The hyperfine ground state of a vacancy with 24 nuclei

A spin 1, S₁, has H = Σ A S₁·I (model values, MHz) with 3 × ¹⁴N (I = 1, A = 24), 6 × ¹¹B (I = 3/2, A = 12), 6 × ¹⁴N (I = 1, A = 6), 3 × ¹¹B (I = 3/2, A = 4), 3 × ¹¹B (I = 3/2, A = 3) and 3 × ¹⁴N (I = 1, A = 2). Bound the lowest energy E₀.

Bounds are rounded outwards (lower ones down, upper ones up), term by term in the sums for δ. Errors come from the printed bounds.

E₀ is at least the sum of the minima of H's parts, and for spins a ≤ b a dot product lies between −a(b+1) and ab. Nucleus by nucleus, E₀ ≥ −3×24×1×(1 + 1) − 6×12×1×(3/2 + 1) − 6×6×1×(1 + 1) − 3×4×1×(3/2 + 1) − 3×3×1×(3/2 + 1) − 3×2×1×(1 + 1) = −460.5.

Call the groups' total spins S₂ to S₇. A star of bonds has no sign problem, so by Perron–Frobenius the ground state has each at its largest size, K = 3×1 = 3 for S₂, 6×3/2 = 9 for S₃, 6×1 = 6 for S₄, 3×3/2 = 9/2 for S₅, 3×3/2 = 9/2 for S₆ and 3×1 = 3 for S₇. Lieb–Mattis gives its total spin, S = |3 + 9 + 6 + 9/2 + 9/2 + 3 − 1| = 29. The collinear state gives E₀ ≤ −1×(24×3 + 12×9 + 6×6 + 4×9/2 + 3×9/2 + 2×3) = −253.5, and group by group E₀ ≥ −24×1×(3 + 1) − 12×1×(9 + 1) − 6×1×(6 + 1) − 4×1×(9/2 + 1) − 3×1×(9/2 + 1) − 2×1×(3 + 1) = −304.5.

Slice the couplings into nested layers, each with one coupling to a sum of spins S(…):
  12 S₁·S₂ ≥ −12×1×(3 + 1) = −48
  6 S₁·S(2,3) ≥ −6×1×(12 + 1) = −78
  2 S₁·S(2,3,4) ≥ −2×1×(18 + 1) = −38
  S₁·S(2,3,4,5) ≥ −1×1×(45/2 + 1) = −23.5
  S₁·S(2…6) ≥ −1×1×(27 + 1) = −28
  2 S₁·S(2…7) ≥ −2×1×(30 + 1) = −62
So E₀ ≥ −277.5.

Split S₁ into 2 spins 1/2, and minimize each alone. For spin 1/2 and A > 0 the ground state has every group up and the central spin down, mixed with single flip-flops. Its energy is −ΣAK/2 − δ, where the secular equation reads δ = Σ A²K/(2ΣAK + 2δ − A). Here 2ΣAK = 507 and A²K = 24²×3 = 1728, 12²×9 = 1296, 6²×6 = 216, 4²×9/2 = 72, 3²×9/2 = 40.5, 2²×3 = 12. The right side falls with δ, so upper and lower bounds alternate, starting from half the largest A:
  δ ≤ 12 gives δ ≥ 1728/507 + 1296/519 + 216/525 + 72/527 + 40.5/528 + 12/529 ≥ 3.408 + 2.497 + 0.411 + 0.136 + 0.076 + 0.022 = 6.55
  δ ≥ 6.55 gives δ ≤ 1728/496.1 + 1296/508.1 + 216/514.1 + 72/516.1 + 40.5/517.1 + 12/518.1 ≤ 3.484 + 2.551 + 0.421 + 0.14 + 0.079 + 0.024 = 6.699
  δ ≤ 6.699 gives δ ≥ 1728/496.398 + 1296/508.398 + 216/514.398 + 72/516.398 + 40.5/517.398 + 12/518.398 ≥ 3.481 + 2.5491 + 0.4199 + 0.1394 + 0.0782 + 0.0231 = 6.6907
  δ ≥ 6.6907 gives δ ≤ 1728/496.3814 + 1296/508.3814 + 216/514.3814 + 72/516.3814 + 40.5/517.3814 + 12/518.3814 ≤ 3.4812 + 2.5493 + 0.42 + 0.1395 + 0.0783 + 0.0232 = 6.6915
So E₀ ≥ −2×(507/4 + 6.6915) = −266.883.

From above, couple spins of sizes a and b to c (a ⊗ b → c), step by step. In a coupled state Sᵢ acts as gᵢS(X) (projection theorem), with g = 1 at first. Joining X to Y adds the energy G times the product S(X)·S(Y), where G = Σ A gᵢgⱼ over the bonds between them:
  Align S(2,3,4) to 18: g = 1/6 for spin 3, 1/3 for spin 6 and 1/2 for spin 9.
  Align S(5,6,7) to 12: g = 1/4 for spin 3 and 3/8 for spin 9/2.
  S₁ with S(2,3,4), 1 ⊗ 18 → 17: product (306 − 2 − 342)/2 = −19, G = 24×(1/6) + 12×(1/2) + 6×(1/3) = 12, energy −228; g scales by (2 − 19)/306 = −1/18 and 19/18.
  S(1,2,3,4) with S(5,6,7), 17 ⊗ 12 → 29: product (870 − 306 − 156)/2 = 204, G = 4×(−1/18)×(3/8) + 3×(−1/18)×(3/8) + 2×(−1/18)×(1/4) = −25/144, energy −425/12.
So E₀ ≤ −228 − 425/12 = −3161/12, with S = 29.

Diagonalizing 28 states certifies −266.77 ≤ E₀ ≤ −266.76 MHz. Measured from the upper end, and relative to the 13.26 that it gains below the collinear state, the errors are 1461% for nuclei, 285% for groups, 81% for layers, 0.93% for δ and 25% for the coupled state. At total Sᶻ = 29, ⟨Sᶻ⟩ ≈ −0.948 for S₁, 2.973 for S₂, 8.980 for S₃, 5.997 for S₄, 4.499 for S₅, 4.499 for S₆ and 3.000 for S₇.